When does the finite-range well (1 − r)/r^(3/2) first bind in two dimensions, |m| = 1? Pointwise and averaged bounds

Take H = −∇² − g v(r) (ħ = 1, mass ½) in the continuum in two dimensions, with v(r) = (1 − r)/r^(3/2) for r < 1 and v = 0 beyond. Bound states with |m| = 1 appear at g = g₁, g₂, …. Write the radial function at zero energy as r f, and bound g₁ by iterating from f₀ = 1. Compare the start 1 − r⁴/3, and the case of |m| = 2.

Bounds are rounded outwards (lower ones down, upper ones up), and Temple's parameter ρ is rounded down. Errors and gaps come from the printed numbers.

Let h = Gf be the bounded solution of −h″ − 3h′/r = v f on r ≤ 1 with h′(1) = −2h(1), which joins on to the radial function 1/r outside. G has a positive kernel and eigenvalues 1/gⱼ, so g₁ lies between the extremes of f/Gf for any positive f (Collatz–Wielandt). Put fₙ₊₁ = Gfₙ.

v f₀ = 1/r^(3/2) − 1/√r
f₁ = 2/3 − 4√r/5 + 4r^(3/2)/21
f₀/f₁ has its minimum 1/(2/3) = 3/2 = 1.5 at r = 0, and has its maximum 1/(2/35) = 35/2 = 17.5 at r = 1.
v f₁ = 2/(3r^(3/2)) − 4/(5r) − 2/(3√r) + 104/105 − 4r/21
f₂ = 82/315 − 8√r/15 + 4r/15 + 8r^(3/2)/63 − 13r²/105 + 4r³/315
f₁/f₂ has its minimum (2/3)/(82/315) = 105/41 ≈ 2.5610 at r = 0, and has its maximum (2/35)/(1/105) = 6 at r = 1.
v f₂ = 82/(315r^(3/2)) − 8/(15r) + 2/(315√r) + 208/315 − 41√r/105 − 8r/63 + 43r^(3/2)/315 − 4r^(5/2)/315
f₃ = 7906/99225 − 328√r/1575 + 8r/45 − 8r^(3/2)/6615 − 26r²/315 + 164r^(5/2)/4725 + 8r³/945 − 172r^(7/2)/24255 + 16r^(9/2)/36855
f₂/f₃ has its minimum (82/315)/(7906/99225) = 12915/3953 ≈ 3.2671 at r = 0, and has its maximum (1/105)/(9316/4729725) = 45045/9316 ≈ 4.8352 at r = 1. Then f₄ is found in the same way, but not written out.

G is symmetric, so aᵢ₊ⱼ = ∫₀¹ r³ v fᵢ fⱼ dr depends only on i + j, and each aₖ/aₖ₊₁ is a Rayleigh quotient above g₁.
a₀ = 2/5 − 2/7 = 4/35 ≈ 0.1142857
a₁ = 4/15 − 4/15 − 4/21 + 26/105 − 4/105 = 2/105 ≈ 0.01904762, a₀/a₁ = 6
a₂ = 164/1575 − 8/45 + 4/2205 + 52/315 − 82/945 − 8/315 + 86/3465 − 8/4095 = 18632/4729725 ≈ 0.003939341, a₁/a₂ = 45045/9316 ≈ 4.835230
a₃ = 435166/496621125 ≈ 0.0008762535, a₂/a₃ = 57540/12799 ≈ 4.495664
a₄ ≈ 0.00020065057, a₃/a₄ ≈ 4.367062

Temple's inequality needs a number ρ ≤ g₂. Here Tr G = ∫₀¹ r v dr/2 = 2/3 ≈ 0.66667, so g₁ ≤ a₁/a₂ ≤ 4.836 gives g₂ ≥ 1/(2/3 − 1/4.836) ≥ 2.17, which is no use, being below g₁. Likewise Tr G² = 8/105 ≈ 0.076190 gives g₂ ≥ 5.46. Likewise Tr G³ = 18/1225 ≈ 0.014694 gives g₂ ≥ 5.54. With ρ = 5.54, g₁ ≥ (ρaₖ₊₁ − aₖ)/(ρaₖ₊₂ − aₖ₊₁) if the numerator is positive, and k = 2 gives about 0.000915103/0.000235351. The row for fₙ gives the extremes of fₙ₋₁/fₙ, and then Temple's lower and Rayleigh's upper bound from the unrounded moments up to a₂ₙ, each pair with its relative gap.

iterate | least ratio | greatest | gap/g₁ | Temple | Rayleigh | gap/g₁
f₁ | 1.50 | 17.5 | 375% | none | 4.84 | open
f₂ | 2.56 | 6.00 | 81% | 3.88 | 4.368 | 11%
f₃ | 3.26 | 4.84 | 37% | 4.205 | 4.289 | 2.0%
f₄ | 3.70 | 4.50 | 19% | 4.254 | 4.2721 | 0.42%

A validated node count gives 4.26740 < g₁ < 4.26741, and g₂ ≈ 8.927. Measured from the middle of that interval, the last step divided the least ratio's error by 1.8 and Rayleigh's by 4.6. Knowing g₂ ≥ 8.92 would raise Temple's bound at f₂ to 4.243, and cut its error from 9.1% to 0.57%.

Starting instead from f₀ = 1 − r⁴/3:
v f₀ = 1/r^(3/2) − 1/√r − r^(5/2)/3 + r^(7/2)/3
f₁ = 196/297 − 4√r/5 + 4r^(3/2)/21 + 4r^(9/2)/351 − 4r^(11/2)/495
f₀/f₁ has its minimum 1/(196/297) = 297/196 ≈ 1.5153 at r = 0, and has its maximum (2/3)/(44/819) = 273/22 ≈ 12.409 at r = 1.
v f₁ = 196/(297r^(3/2)) − 4/(5r) − 196/(297√r) + 104/105 − 4r/21 + 4r³/351 − 376r⁴/19305 + 4r⁵/495
f₂ = 1048/4095 − 784√r/1485 + 4r/15 + 112r^(3/2)/891 − 13r²/105 + 4r³/315 − 4r⁵/12285 + 47r⁶/115830 − 4r⁷/31185
f₁/f₂ has its minimum (196/297)/(1048/4095) = 22295/8646 ≈ 2.5786 at r = 0, and has its maximum (44/819)/(677/73710) = 3960/677 ≈ 5.8493 at r = 1.
a₀ = 2/5 − 2/7 − 4/39 + 4/45 + 2/189 − 2/207 = 28688/282555 ≈ 0.1015307
a₁ = 7186/405405 ≈ 0.01772548, a₀/a₁ = 473352/82639 ≈ 5.727949
a₂ ≈ 0.003705594, a₁/a₂ ≈ 4.783439
So a₁/a₂ gives g₁ ≤ 4.79, an error of 12% instead of 13%, and f₁/f₂ lies between 2.57 and 5.85, a gap of 77% instead of 81%.

For |m| = 2, the radial function is r²f, −h″ − 5h′/r = v f with h′(1) = −4h(1), and aᵢ₊ⱼ = ∫₀¹ r⁵ v fᵢ fⱼ dr. From f₀ = 1:
v f₀ = 1/r^(3/2) − 1/√r
f₁ = 1/3 − 4√r/9 + 4r^(3/2)/33
f₀/f₁ has its minimum 1/(1/3) = 3 at r = 0, and has its maximum 1/(1/99) = 99 at r = 1.
v f₁ = 1/(3r^(3/2)) − 4/(9r) − 1/(3√r) + 56/99 − 4r/33
f₂ = 2/33 − 4√r/27 + 4r/45 + 4r^(3/2)/99 − 14r²/297 + 4r³/693
f₁/f₂ has its minimum (1/3)/(2/33) = 11/2 = 5.5 at r = 0, and has its maximum (1/99)/(4/10395) = 105/4 = 26.25 at r = 1.
a₀ = 2/9 − 2/11 = 4/99 ≈ 0.04040404
a₁ = 2/27 − 4/45 − 2/33 + 28/297 − 4/231 = 16/10395 ≈ 0.001539202, a₀/a₁ = 105/4 = 26.25
a₂ = 4/297 − 4/135 + 28/5445 + 28/891 − 404/19305 − 4/693 + 4/567 − 8/11781 = 2084/25270245 ≈ 0.00008246853, a₁/a₂ = 9724/521 ≈ 18.66411
a₃ = 3478/682296615 ≈ 5.097490×10⁻⁶, a₂/a₃ = 28134/1739 ≈ 16.17826
a₄ ≈ 3.382222×10⁻⁷, a₃/a₄ ≈ 15.07142
Tr G³ = 2/3675 ≈ 0.00054422 and g₁ ≤ a₁/a₂ ≤ 18.67 allow ρ = 13.6. That is too low for Temple's inequality at f₂, so the least value of f₁/f₂ and the quotient a₃/a₄ leave 5.5 ≤ g₁ ≤ 15.1.